Ground-state bootstrap of coupled anharmonic modes

On the whole of ℝ², with ħ = 1, H = ½(p_x² + p_y²) + V and
  V = 2x² + 0.5x⁴ + 2y² + 0.5y⁴ − 0.5x²y² − 0.1xy − 0.5xy².
Bound the ground energy E₀ on both sides.

Bounds, including derived ones, are rounded outwards (lower ones down, upper ones up). Widths, growth factors and percentages come from the printed numbers, and keep two significant digits.

The partial derivatives of V are
  V_x = 2x³ − xy² − 0.5y² + 4x − 0.1y
  V_y = −x²y + 2y³ − xy − 0.1x + 4y
Stationarity, ⟨[H, O]⟩ = 0, gives
  O = xp_x: ⟨p_x²⟩ = 2⟨x⁴⟩ − ⟨x²y²⟩ − 0.5⟨xy²⟩ + 4⟨x²⟩ − 0.1⟨xy⟩
  O = yp_y: ⟨p_y²⟩ = −⟨x²y²⟩ + 2⟨y⁴⟩ − ⟨xy²⟩ − 0.1⟨xy⟩ + 4⟨y²⟩
  O = p_x: 2⟨x³⟩ − ⟨xy²⟩ − 0.5⟨y²⟩ + 4⟨x⟩ − 0.1⟨y⟩ = 0
  O = p_y: −⟨x²y⟩ + 2⟨y³⟩ − ⟨xy⟩ − 0.1⟨x⟩ + 4⟨y⟩ = 0
So E₀ = ⟨ε⟩, with ε = 1.5x⁴ − 1.5x²y² + 1.5y⁴ − 1.25xy² + 4x² − 0.2xy + 4y².

Every state has ⟨O†O⟩ ≥ 0, and the ground state also has ⟨O†[H, O]⟩ ≥ 0, as O cannot lower its energy. For O = ∂_x + W, with a polynomial W, these are ⟨P⟩ ≥ 0 and ⟨N⟩ ≥ 0, where
  P = xV_x + W² − W_x, N = ½V_xx − 2WV_x + 0.5|∇W|², and likewise in the other variables.

From below:
  O = ∂_x + 0.01 + 2.1x − 0.02y + 0.02x² − 0.25y²: P₁ = 2.0004x⁴ − 1.01x²y² + 0.0625y⁴ + 0.084x³ − 0.0008x²y − 1.55xy² + 0.01y³ + 8.4104x² − 0.184xy − 0.0046y² + 0.002x − 0.0004y − 2.0999
  O = ∂_y − 0.02x + 2.1y: P₂ = −x²y² + 2y⁴ − xy² + 0.0004x² − 0.184xy + 8.41y² − 2.1
  ε − 0.5P₁ − 0.5P₂ = 0.4998x⁴ − 0.495x²y² + 0.46875y⁴ − 0.042x³ + 0.0004x²y + 0.025xy² − 0.005y³ − 0.2054x² − 0.016xy − 0.2027y² − 0.001x + 0.0002y + 2.09995
This equals 1.994 + vᵀGv, where the positive pivots of G's Gaussian elimination show that it is a sum of squares:
  v = (y², x², y, x, 1), G = [0.46875, −0.2475, −0.0025, 0.0125, −0.106; −0.2475, 0.4998, 0.0002, −0.021, −0.11; −0.0025, 0.0002, 0.0093, −0.008, 0.0001; 0.0125, −0.021, −0.008, 0.0146, −0.0005; −0.106, −0.11, 0.0001, −0.0005, 0.10595], pivots ≈ 0.47, 0.37, 0.0093, 0.0069, 0.0036
Hence E₀ ≥ 1.994.

From above:
  O = ∂_x + 2.3x: N₃ = −9.2x⁴ + 4.6x²y² + 2.3xy² − 15.4x² + 0.46xy − 0.5y² + 4.645
  O = ∂_y + 2.3y: N₄ = 4.6x²y² − 9.2y⁴ + 4.6xy² − 0.5x² + 0.46xy − 15.4y² − 0.5x + 4.645
  −ε − 0.24N₃ − 0.24N₄ = 0.708x⁴ − 0.708x²y² + 0.708y⁴ − 0.406xy² − 0.184x² − 0.0208xy − 0.184y² + 0.12x − 2.2296
This equals −2.32 + vᵀGv:
  v = (y², xy, x², x, 1), G = [0.708, 0, −0.366, −0.203, −0.092; 0, 0.024, 0, 0, −0.0104; −0.366, 0, 0.708, 0, −0.135; −0.203, 0, 0, 0.086, 0.06; −0.092, −0.0104, −0.135, 0.06, 0.0904], pivots ≈ 0.71, 0.024, 0.52, 0.0066, 0.0080
Hence E₀ ≤ 2.32.

Give weight 1 to x and y and weight 2 to each momentum. Both conditions, for all O up to a total weight, and stationarity, for products of two such O, form a semidefinite program in the moments. Its least and greatest ⟨H⟩ bound E₀, and its duals are checked exactly. The width between the bounds is relative to the zero-point energy, E₀ − min V ≈ 2.13.

constraints | free moments | lower | upper | width | seconds
⟨V⟩ with position moments only | 14 | −0.0001 | none | — | 0.01
weight 2, without ⟨O†[H, O]⟩ ≥ 0 | 11 | 2.02 | none | — | 0.02
weight 2 (8 operators) | 17 | 2.02 | 2.29 | 0.13 | 0.03
weight 3 (16 operators) | 35 | 2.13190 | 2.13611 | 0.0020 | 0.09
weight 4 (30 operators) | 52 | 2.13211675 | 2.132133 | 7.6×10⁻⁶ | 0.4
weight 5 (50 operators) | 85 | 2.13211731 | 2.13211732 | 4.7×10⁻⁹ | 2

Trial states give E₀ ≤ 2.1334 (Hartree product) and E₀ ≤ 2.13211732 (44 oscillator states a variable). The bootstrap's upper bound passes the first at weight 4.

With constraints left out at weight 3, each bound's distance from the opposite end of the best interval, [2.13211731, 2.13211732], grows by the factor in brackets:

restriction | lower | upper
momenta appear in no product | 2.1307 (×6.5) | 2.28 (×37)
⟨O†[H, O]⟩ ≥ 0 only to weight 2, stationarity kept | 2.02 (×520) | 2.29 (×40)
⟨O†O⟩ only to weight 2 | 2.02 (×520) | 2.28 (×37)
no O of weight 3 acts on x | 2.078 (×250) | 2.209 (×19)
no O of weight 3 acts on y | 2.079 (×240) | 2.206 (×19)

The same constraints bound other means. The further columns are uncertified.

mean of | certified at weight 3 | a loose optimum at weight 2, without ⟨O†[H, O]⟩ ≥ 0 | Hartree product state
x | [0.0221, 0.0234] | 0.023 | 0.022
y | [0.0003, 0.0015] | 0.0010 | 0.00044
x² | [0.2221, 0.2236] | 0.24 | 0.22
y² | [0.2223, 0.2238] | 0.24 | 0.22
xy | [0.00209, 0.00261] | 0.0029 | 0 within 10⁻⁴
x⁴ | [0.1437, 0.1483] | 0.060 | 0.14
p_x² | [1.1254, 1.1294] | 1.03 | 1.13

The covariance of x and y is in [0.00205, 0.00261], so they are correlated. A Gaussian with variances 0.22 and 0.22, centred at (0.02, 0), gives E₀ ≤ 2.13619, above the best upper bound by 0.19% of the zero-point energy. The harmonic approximation min V + ½Σω, with min V ≈ 0 and ω ≈ 1.97, 2.02, gives 1.995, which is provably too low.